Electrons at fillings 1/7, 2/7 and 1/2 of graphene's N = 3 Landau level, with Yukawa repulsion

Spin-polarized electrons on the infinite plane are confined to graphene's N = 3 Landau level, with ν particles per flux quantum. Lengths are in magnetic lengths ℓ, and energies in e²/ℓ. The pair potential is v(r) = exp(−0.3r)/r, with transform v̂(k) = 2π/√(k² + 0.09). The level's form factor is F = 1 − (5/4)x + (1/4)x² − (1/96)x³, with x = k². We bound ε, the least interaction energy per particle less the uniform mean field, in this projected model.

Bounds are rounded outwards: lower ones and their terms down, and upper ones (the trial states' energies) up. Gaps and percentages come from the printed numbers.

The guiding centres Rⱼ have a structure factor s = ⟨|Σⱼ exp(ik·Rⱼ)|²⟩/N ≥ 0, averaged over angles and without the mean density's peak. Write x = k² and [f] = ∫s f exp(−x/2) dx. A particle has on average aₘ = 2ν − 2(−1)ᵐ + [Lₘ] ≥ 0 partners of relative angular momentum m, with Laguerre's Lₘ(x). The statistics make aₘ = 0 for even m. With U = (1 − (5/4)x + (1/4)x² − (1/96)x³)² v̂/(4π), ε = ε₀ + [U]/2, where ε₀ = −½∫U exp(−x/2) dx = −0.21508, rounded down. Since s ≥ 0, any W ≤ U has [W] ≤ [U]. A certificate is a W whose moment the constraints bound from below. Interval arithmetic proves each inequality for all x > 0.

Those are the pair constraints. For three-fermion operators O, ⟨O†O + OO†⟩ ≥ 0 gives matrix conditions on the same unknowns. T2 is for a pair with odd m and a hole with angular momentum j about it, up to some m + j. Its diagonal is aₘ/4 + [ψ] ≥ 1, where ψ = 2(i!/(i + l)!) xˡ Lᵢ⁽ˡ⁾(x)² exp(−x/2), i = min(m, j) and l = |m − j|. T1 is for three particles, up to some total angular momentum, and starts with 3a₁ + a₃ ≥ 16 − 16/(3ν).

ν = 1/7.
W = 0.0736L₀ + 0.0274L₂ + 0.0203L₃ + 0.0394L₄ + 0.0375L₅ + 0.0204L₆ + 0.0049L₇ = 0.2235 − 0.6175x + 1.1086x²/2 − 1.1324x³/6 + 0.7044x⁴/24 − 0.2628x⁵/120 + 0.0547x⁶/720 − 0.0049x⁷/5040 ≤ U

x | 0.5 | 1.1 | 2 | 4.1 | 7 | 9.8 | 15
U | 0.1239 | 0.0034 | 0.1177 | 0.1002 | 0.1614 | 1.389 | 1.439
W | 0.0315 | 0.0033 | 0.1001 | 0.1001 | 0.1256 | 1.388 | 0.7738

So [W] = 0.1962 − 0.447ν + 0.0203a₃ + 0.0375a₅ + 0.0049a₇, and ε ≥ −0.21508 + 0.06617 = −0.14891.

ν = 2/7.
W = 0.0655L₀ + 0.0267L₂ + 0.0166L₃ + 0.0348L₄ + 0.0326L₅ + 0.0172L₆ + 0.0031L₇ = 0.1965 − 0.5303x + 0.9344x²/2 − 0.9343x³/6 + 0.5643x⁴/24 − 0.2009x⁵/120 + 0.0389x⁶/720 − 0.0031x⁷/5040 ≤ U

x | 0.5 | 1.1 | 2 | 4.9 | 7 | 10.9 | 15
U | 0.1239 | 0.0034 | 0.1177 | 0.0271 | 0.1614 | 1.941 | 1.439
W | 0.0301 | 0.0030 | 0.0850 | 0.0271 | 0.1319 | 1.940 | 1.136

So [W] = 0.1838 − 0.393ν + 0.0166a₃ + 0.0326a₅ + 0.0031a₇, and ε ≥ −0.21508 + 0.03575 = −0.17933.

ν = 1/2. Use T2 for m = 5 and j = 1, with ψ = (1/60)x⁴(5 − x)² exp(−x/2). The optimum with pair constraints alone violates it, with a₅/4 + [ψ] = 0.638.
W = 0.0044L₀ + 0.0014L₂ + 0.0072L₄ + 0.008775L₅ + 0.0049L₆ + 0.0001L₇ + 0.0351ψ = 0.026775 − 0.105575x + 0.20795x²/2 − 0.21805x³/6 + 0.128075x⁴/24 − 0.040275x⁵/120 + 0.0056x⁶/720 − 0.0001x⁷/5040 + 0.0351ψ ≤ U

x | 0.5 | 1.1 | 2 | 4 | 7.4 | 10 | 16.3
U | 0.1239 | 0.0034 | 0.1177 | 0.1099 | 0.2714 | 1.496 | 0.4627
W | −0.0037 | 0.0029 | 0.0469 | 0.0165 | 0.2702 | 1.394 | 0.4010

So [W] = 0.05315 − 0.05355ν + 0.0001a₇ + 0.0351(a₅/4 + [ψ] − 1), and ε ≥ −0.21508 + 0.01318 = −0.20190.

Upper bounds come from Hartree–Fock states. Uniform occupation gives νε₀, and each density wave adds its direct energy less its exchange. Laughlin's 1/p state has aₘ = 0 for m < p, so its energy is at most the largest that the constraints then allow. One crystal with nearly the same aₘ as another is left out.

State | ν = 1/7 | ν = 2/7 | ν = 1/2
uniform occupation | −0.0307 | −0.0614 | −0.1075
stripes | −0.1069 (period 6.5) | −0.1419 (period 6.5) | −0.1707 (period 6.7)
triangular Wigner crystal | −0.1299 | −0.1153 | −0.1482
triangular crystal of 2-particle bubbles | −0.1016 | −0.1518 | −0.1490
Laughlin fluid | −0.0080 (1/7) | 0.0472 (1/3 with quasiholes) | –
triangular crystal of 3-particle bubbles | – | −0.1471 | −0.1644
triangular crystal of 4-particle bubbles | – | −0.1178 | −0.1673
triangular crystal of 5-particle bubbles | – | −0.0824 | −0.1630
domains of Laughlin's 1/3 and 2/3 | – | – | −0.0005

Optimized lower bounds follow, first from the pair constraints up to a given m, and last with one group of them left out.

Constraints | ν = 1/7 | ν = 2/7 | ν = 1/2 | Time
s ≥ 0 alone | −0.2151 | −0.2151 | −0.2151 | –
m ≤ 1 | −0.2151 | −0.2151 | −0.2151 | 0.09 s
m ≤ 3 | −0.2151 | −0.2151 | −0.2151 | 0.09 s
m ≤ 5 | −0.1915 | −0.2031 | −0.2130 | 0.07 s
m ≤ 7 | −0.1488 | −0.1793 | −0.2069 | 0.05 s
m ≤ 11 | −0.1433 | −0.1782 | −0.2054 | 0.08 s
m ≤ 15 | −0.1432 | −0.1781 | −0.2054 | 0.2 s
m ≤ 19 | −0.1431 | −0.1781 | −0.2054 | 0.1 s
pairs and T1 to 15 | −0.1431 | −0.1781 | −0.1894 | 0.3 s
pairs and T2 to 4 | −0.1431 | −0.1781 | −0.2044 | 0.2 s
pairs and T2 to 10 | −0.1431 | −0.1738 | −0.1913 | 0.4 s
pairs and T1 to 15 and T2 to 16 | −0.1427 | −0.1733 | −0.1875 | 1.2 s
m ≤ 19 without the statistics' zeros | −0.1432 | −0.1784 | −0.2061 | –
m ≤ 19 without aₘ ≥ 0 | −0.2133 | −0.2136 | −0.2141 | –

With gaps relative to the best trial state's gain over uniform occupation:
At ν = 1/7, −0.1427 ≤ ε ≤ −0.1299 (13%); T1 and T2 close 3.0% of the gap that pairs leave.
At ν = 2/7, −0.1733 ≤ ε ≤ −0.1518 (24%); T1 and T2 close 18% of the gap that pairs leave.
At ν = 1/2, −0.1875 ≤ ε ≤ −0.1707 (27%); T1 and T2 close 52% of the gap that pairs leave.

The first amplitudes at the relaxations' optima are uncertified, and 0 means under 0.0005.

m | 1 | 3 | 5 | 7
pseudopotential Vₘ | 0.165 | 0.141 | 0.126 | 0.0688
ν = 1/7: aₘ with pair constraints | 0 | 0 | 0 | 0
with T1 and T2 | 0 | 0 | 0 | 0
in the best trial state | 0.0006 | 0.01 | 0.10 | 0.39
ν = 2/7: aₘ with pair constraints | 1.13 | 0 | 0 | 0
with T1 and T2 | 1.19 | 0 | 0 | 0.79
in the best trial state | 1.01 | 0.14 | 0.59 | 1.18
ν = 1/2: aₘ with pair constraints | 2.26 | 1.12 | 0 | 3.31
with T1 and T2 | 1.96 | 1.28 | 0.89 | 2.85
in the best trial state | 2.10 | 1.34 | 1.45 | 1.77